Three polarized electrons on a sphere around a monopole

Three polarized electrons move on a continuous sphere of radius R = 5 bohr, pierced evenly by seven flux quanta (all Landau levels, no Zeeman term). In units of R and ħ²/mR², and with kinetic momenta π, H = Σ½πᵢ² + ΣV over three pairs, with V = 5/r along the chord r. E is the lowest level with L = 15/2.

Bounds are rounded outwards (lower ones down, upper ones up). Gaps come from the printed numbers.

Shells l = 7/2, 9/2, 11/2, 13/2, … have energies 1.75, 6.25, 11.75, 18.25, … This symmetry first occurs in the configuration (7/2)³, and has 1, 2, 3, 3, 1, 7, 3, … multiplets at kinetic energies 5.25, 9.75, 14.25, 15.25, 18.75, 19.75, 21.75, … So r ≤ 2 gives E ≥ 5.25 + 3 × 2.5 = 12.75.

In Legendre polynomials 1/r = ΣPₖ and r = 4/3 − (4/5)P₁ − (4/21)P₂ − (4/45)P₃ − (4/77)P₄ − … By exchange symmetry and angular momentum J, that state and the first of some other symmetries have these numbers of pairs.
pair | J | ⟨1/r⟩ = ⟨P₀⟩ + ⟨P₁⟩ + … | ⟨r⟩ | L = 15/2 | L = 11/2 | L = 9/2 | L = 7/2
(7/2)², antisymmetric | 0 | 1 − 7/9 + 7/15 − 7/33 + 7/99 + … = 8/15 | 32/17 | 0 | 0 | 0 | 3/4
(7/2)², antisymmetric | 2 | 1 − 17/27 + 49/225 − 1/99 − 7/297 + … ≈ 0.562176 | 1.79741 | 0 | 5/6 | 13/42 | 5/12
(7/2)², antisymmetric | 4 | 1 − 23/81 − 7/45 + 101/1089 + 7/891 + … ≈ 0.653032 | 1.58174 | 15/22 | 13/22 | 150/77 | 3/4
(7/2)², antisymmetric | 6 | 1 + 7/27 − 7/45 − 119/1089 − 7/297 + … ≈ 0.968784 | 1.16656 | 51/22 | 52/33 | 49/66 | 13/12
For L = 15/2, first order is 5.25 + 5 × (0.44525 + 2.24582), so E ≤ 18.706. Bazley's V ≥ Π(ΠV⁻¹Π)⁻¹Π, with Π projecting on this configuration, puts 1/⟨r⟩ for ⟨1/r⟩, giving 5.25 + 5 × (0.43106 + 1.98719) ≈ 17.341, but the untouched levels start at 9.75, so only that much is proved.

Projecting V + c on all products under a kinetic cut leaves the others above cut − 3c. For example 1/(V + 14.7) ≈ 0.0525 − 0.00948P₁ − 0.00659P₂ − 0.00488P₃ − … Against Rayleigh–Ritz there, relative to the Coulomb shift 12.3:
cut | multiplets | c | lower | upper | gap | time
14.25 | 3 | 0 | 14.250 | 17.682 | 28% | 20 ms
19.75 | 10 | 0.7 | 17.486 | 17.561 | 0.61% | 30 ms
25.25 | 24 | 2.5 | 17.505 | 17.534 | 0.24% | 70 ms
33.75 | 56 | 5.4 | 17.515 | 17.526 | 0.089% | 0.10 s
43.75 | 114 | 8.7 | 17.5181 | 17.5243 | 0.050% | 0.42 s
61.75 | 246 | 14.7 | 17.5201 | 17.5232 | 0.025% | 1.9 s
At the last cut c = 0 would give 17.5174. Altogether 17.5201 ≤ E ≤ 17.5232. In the trial state's main configurations, the projected (and trial) state has weight 0.829 (0.828) in (7/2)³, 0.160 (0.160) in (7/2)²(9/2), 0.005 (0.005) in (7/2)(9/2)², 0.005 (0.005) in (7/2)²(11/2) and 0.001 (0.001) in (7/2)(9/2)(11/2), and its pairs average P₁ ≈ −0.057 (−0.058), P₂ ≈ −0.189 (−0.189) and P₃ ≈ −0.013 (−0.013).

The same method encloses those other symmetries' lowest levels.
symmetry | first in | first order | lowest level | against E
L = 11/2 | (7/2)³ | 5.25 + 5 × (0.46848 + 0.38588 + 1.52657) ≈ 17.155 | [16.5034, 16.5086] | 1.0115 to 1.0198 below
L = 9/2 | (7/2)³ | 5.25 + 5 × (0.17401 + 1.27214 + 0.71925) ≈ 16.077 | [15.6520, 15.6540] | 1.8661 to 1.8712 below
L = 7/2 | (7/2)³ | 5.25 + 5 × (0.40000 + 0.23424 + 0.48977 + 1.04952) ≈ 16.118 | [15.6779, 15.6813] | 1.8388 to 1.8453 below